The size of the ground state of a spiked oscillator, from energies alone

In the continuum in three dimensions, H = −∇² + V(r) (ħ = 1, mass ½), with V(r) = r² + 0.1/√r. Without its wavefunction, bound the ground state's kinetic energy ⟨T⟩, ⟨r²⟩, ⟨1/r⟩, the probability P of r < 1.2, and the polarizability α, defined by the second-order shift −½αF² under a potential Fz. Each gap is relative to the middle of its interval.

Bounds are rounded outwards (lower ones down, upper ones up), and the least transition energy Δ is rounded down. Gaps and other percentages come from the printed numbers.

Validated node counts give 3.102138 < E < 3.102139 for the ground state, and put the lowest p level above 5.085177. So every dipole transition costs at least Δ = 1.98303. The Thomas–Reiche–Kuhn sum Σ(Eₙ − E)|⟨n|z|0⟩|² = 1 then gives ⟨r²⟩ ≤ 3/Δ ≤ 1.5129 and ⟨T⟩ ≥ 3Δ/4 ≥ 1.4872 (Bertlmann–Martin).

For any f, the ground-state energy E(δ) of H + δf is concave in δ, with slope ⟨f⟩ at 0. So ⟨f⟩ lies between (E(δ) − E)/δ and (E − E(−δ))/δ, which need only lower bounds on E(±δ) and the upper bound on E. A numerical wavefunction was used to choose the size of δ, but any δ gives valid bounds.

For f = T, which changes the mass:
δ | E(δ) above | lower | E(−δ) above | upper | gap
0.1 | 3.24736 | 1.452 | 2.94953 | 1.527 | 5.0%
0.02 | 3.131739 | 1.480 | 3.072243 | 1.495 | 1.0%
0.004 | 3.108082 | 1.4857 | 3.096183 | 1.4890 | 0.22%

For f = r²:
δ | E(δ) above | lower | E(−δ) above | upper | gap
0.1 | 3.24979 | 1.476 | 2.94684 | 1.553 | 5.1%
0.02 | 3.132244 | 1.505 | 3.071728 | 1.521 | 1.1%
0.004 | 3.108184 | 1.5112 | 3.096081 | 1.5145 | 0.22%

For f = 1/r:
δ | E(δ) above | lower | E(−δ) above | upper | gap
0.2 | 3.32350 | 1.106 | 2.87460 | 1.138 | 2.9%
0.04 | 3.146892 | 1.1188 | 3.057138 | 1.1251 | 0.56%
0.008 | 3.111109 | 1.1212 | 3.093158 | 1.1227 | 0.13%

For P, f is 1 inside r = 1.2 and 0 outside:
δ | E(δ) above | lower | E(−δ) above | upper | gap
0.2 | 3.21749 | 0.576 | 2.98347 | 0.594 | 3.1%
0.04 | 3.125477 | 0.5834 | 3.078668 | 0.5868 | 0.58%
0.008 | 3.106817 | 0.58475 | 3.097455 | 0.58550 | 0.13%

From ⟨T⟩ ≤ 1.489, Heisenberg's inequality gives ⟨r²⟩ ≥ 2.25/⟨T⟩ ≥ 1.5110, and its Coulomb version gives ⟨1/r⟩ ≤ √⟨T⟩ ≤ 1.2203. The first is exact for a Gaussian and the second for an exponential. At the uncertified true values, ⟨T⟩ ≈ 1.4873, ⟨r²⟩ ≈ 1.5128 and ⟨1/r⟩ ≈ 1.1219, these two inequalities miss by at most 0.02% and 8.7%, while the sum rule misses ⟨r²⟩ by at most 0.02% and ⟨T⟩ by at most 0.02%.

Altogether 1.5112 ≤ ⟨r²⟩ ≤ 1.5129. Since α = 2Σ|⟨n|z|0⟩|²/(Eₙ − E), Cauchy–Schwarz with the sum rule gives α ≥ ⟨r²⟩²/4.5 ≥ 0.5074 (Kirkwood), and replacing each denominator by Δ gives α ≤ 2⟨r²⟩/(3Δ) ≤ 0.5087.

The same steps for other parameters, each with its own small δ:
- V = r² + 1/√r has Δ = 1.8378 and 1.378 ≤ ⟨T⟩ ≤ 1.384, so 1.625 ≤ ⟨r²⟩ ≤ 1.633, which miss the uncertified 1.6312 by 0.38% and 0.11%. Concavity gives ⟨r²⟩ ≥ 1.629, so 0.589 ≤ α ≤ 0.593.
- V = r² + 10/√r has Δ = 0.95387 and 0.7154 ≤ ⟨T⟩ ≤ 0.9232, so 2.437 ≤ ⟨r²⟩ ≤ 3.146, which miss the uncertified 2.9721 by 18% and 5.9%. Concavity gives ⟨r²⟩ ≥ 2.970, so 1.96 ≤ α ≤ 2.20.
- V = r² + 100/√r has Δ = 0.15725 and 0.1179 ≤ ⟨T⟩ ≤ 0.8039, so 2.798 ≤ ⟨r²⟩ ≤ 19.08, which miss the uncertified 13.933 by 80% and 37%. Concavity gives ⟨r²⟩ ≥ 13.93, so 43.1 ≤ α ≤ 80.9.